When does a star of 30 + 3 + 3 relativistic bosons with masses 1, 2 and 3 collapse?

In the 3D continuum, H = Σ √(pᵢ² + mᵢ²) − GΣ mᵢmⱼ/rᵢⱼ, with ħ = c = 1. The bosons are 30 of mass 1 (A), 3 of mass 2 (B) and 3 of mass 3 (C). Bound G*, the coupling beyond which H has no lower bound.

Final and intermediate bounds are rounded outwards (lower ones down, upper ones up), with each t rounded up. Gaps come from the printed bounds.

1. Sharing out the pairs. By Kato's inequality, √(p² + m²) ≥ |p| ≥ 2/(πr) about any point. Split each pair's attraction between its two ends, and call a particle's total its load. Then H ≥ 0 if G times every load is at most 2/π. In units of G, the strengths total 435 for AA, 12 for BB, 27 for CC, 180 for AB, 270 for AC and 54 for BC.
Split evenly, each A carries (435 + 0.5·180 + 0.5·270)/30 = 22, B carries (12 + 0.5·180 + 0.5·54)/3 = 43 and C carries (27 + 0.5·270 + 0.5·54)/3 = 63. So G* ≥ 2/(π·63) ≥ 0.01010.
If A takes 0.61 of AB, A takes all of AC and B takes none of BC, each A carries (435 + 0.61·180 + 270)/30 = 27.16, B carries (12 + 0.39·180)/3 = 27.4 and C carries (27 + 54)/3 = 27. So G* ≥ 2/(π·27.4) ≥ 0.02323.

2. A collapsing state. √(p² + m²) ≤ |p| + m, and e^(−ar) has ⟨|p|⟩ = 8a/(3π). Clouds from e^(−ar) and e^(−br) have ⟨1/r₁₂⟩ = ab(a² + 3ab + b²)/(a + b)³, which is 5a/8 at a = b. Put A in e^(−3λr), B in e^(−5λr) and C in e^(−7λr). The kinetic energy is at most the rest mass plus 1008λ/(3π). The attraction is Gλ times 435·5·3/8 + 12·5·5/8 + 27·5·7/8 + 180·3·5·(3² + 3·3·5 + 5²)/8³ + 270·3·7·(3² + 3·3·7 + 7²)/10³ + 54·5·7·(5² + 3·5·7 + 7²)/12³ ≥ 2269.7. If that wins, ⟨H⟩ → −∞ as λ grows, so G* ≤ 1008/(3π·2269.7) ≤ 0.04713.

Result: 0.02323 ≤ G* ≤ 0.04713. Relative to the upper bound, 0.04713, the gaps are 78.6% (even split) and 50.7% (tuned split).

Below collapse, use √(p² + m²) ≥ t|p| + m√(1 − t²) with t ≥ πG·load/2, so that t|p| cancels each load. From above, ⟨√(p² + m²)⟩ ≤ √(⟨p²⟩ + m²). At G = 0.01, t = 0.427, 0.431, 0.425 puts the lowest energy above 30·√(1 − 0.427²) + 6·√(1 − 0.431²) + 9·√(1 − 0.425²) ≥ 40.688. Step 2's state at λ = 0.065 puts it below 30·√(0.195² + 1²) + 3·√(0.325² + 2²) + 3·√(0.455² + 3²) − 0.01·0.065·2269.7 ≤ 44.272, against the rest mass 45.

Second case. The bosons are 30 of mass 2 (A), 3 of mass 3 (B) and 3 of mass 4 (C).

1. Sharing out the pairs. In units of G, the strengths total 1740 for AA, 27 for BB, 48 for CC, 540 for AB, 720 for AC and 108 for BC.
Split evenly, each A carries (1740 + 0.5·540 + 0.5·720)/30 = 79, B carries (27 + 0.5·540 + 0.5·108)/3 = 117 and C carries (48 + 0.5·720 + 0.5·108)/3 = 154. So G* ≥ 2/(π·154) ≥ 0.00413.
If A takes 0.56 of AB, A takes 0.85 of AC and B takes none of BC, each A carries (1740 + 0.56·540 + 0.85·720)/30 = 88.48, B carries (27 + 0.44·540)/3 = 88.2 and C carries (48 + 0.15·720 + 108)/3 = 88. So G* ≥ 2/(π·88.48) ≥ 0.00719.

2. A collapsing state. Put A in e^(−3λr), B in e^(−4λr) and C in e^(−5λr). The kinetic energy is at most the rest mass plus 936λ/(3π). The attraction is Gλ times 1740·5·3/8 + 27·5·4/8 + 48·5·5/8 + 540·3·4·(3² + 3·3·4 + 4²)/7³ + 720·3·5·(3² + 3·3·5 + 5²)/8³ + 108·4·5·(4² + 3·4·5 + 5²)/9³ ≥ 6598.0. If that wins, ⟨H⟩ → −∞ as λ grows, so G* ≤ 936/(3π·6598.0) ≤ 0.01506.

Result: 0.00719 ≤ G* ≤ 0.01506. Relative to the upper bound, 0.01506, the gaps are 72.6% (even split) and 52.3% (tuned split).

At G = 0.005, t = 0.695, 0.693, 0.692 puts the lowest energy above 60·√(1 − 0.695²) + 9·√(1 − 0.693²) + 12·√(1 − 0.692²) ≥ 58.29. Step 2's state at λ = 0.2 puts it below 30·√(0.6² + 2²) + 3·√(0.8² + 3²) + 3·√(1² + 4²) − 0.005·0.2·6598.0 ≤ 77.73, against the rest mass 81.

Third case. The bosons are 30 of mass 3 (A), 3 of mass 4 (B) and 3 of mass 10 (C).

1. Sharing out the pairs. In units of G, the strengths total 3915 for AA, 48 for BB, 300 for CC, 1080 for AB, 2700 for AC and 360 for BC.
Split evenly, each A carries (3915 + 0.5·1080 + 0.5·2700)/30 = 193.5, B carries (48 + 0.5·1080 + 0.5·360)/3 = 256 and C carries (300 + 0.5·2700 + 0.5·360)/3 = 610. So G* ≥ 2/(π·610) ≥ 0.001043.
If A takes 0.4 of AB, A takes 0.99 of AC and B takes none of BC, each A carries (3915 + 0.4·1080 + 0.99·2700)/30 = 234, B carries (48 + 0.6·1080)/3 = 232 and C carries (300 + 0.01·2700 + 360)/3 = 229. So G* ≥ 2/(π·234) ≥ 0.002720.

2. A collapsing state. Put A in e^(−3λr), B in e^(−4λr) and C in e^(−7λr). The kinetic energy is at most the rest mass plus 984λ/(3π). The attraction is Gλ times 3915·5·3/8 + 48·5·4/8 + 300·5·7/8 + 1080·3·4·(3² + 3·3·4 + 4²)/7³ + 2700·3·7·(3² + 3·3·7 + 7²)/10³ + 360·4·7·(4² + 3·4·7 + 7²)/11³ ≥ 19067. If that wins, ⟨H⟩ → −∞ as λ grows, so G* ≤ 984/(3π·19067) ≤ 0.005476.

Result: 0.002720 ≤ G* ≤ 0.005476. Relative to the upper bound, 0.005476, the gaps are 81.0% (even split) and 50.3% (tuned split).

At G = 0.002, t = 0.736, 0.729, 0.720 puts the lowest energy above 90·√(1 − 0.736²) + 12·√(1 − 0.729²) + 30·√(1 − 0.720²) ≥ 89.96. Step 2's state at λ = 0.34 puts it below 30·√(1.02² + 3²) + 3·√(1.36² + 4²) + 3·√(2.38² + 10²) − 0.002·0.34·19067 ≤ 125.61, against the rest mass 132.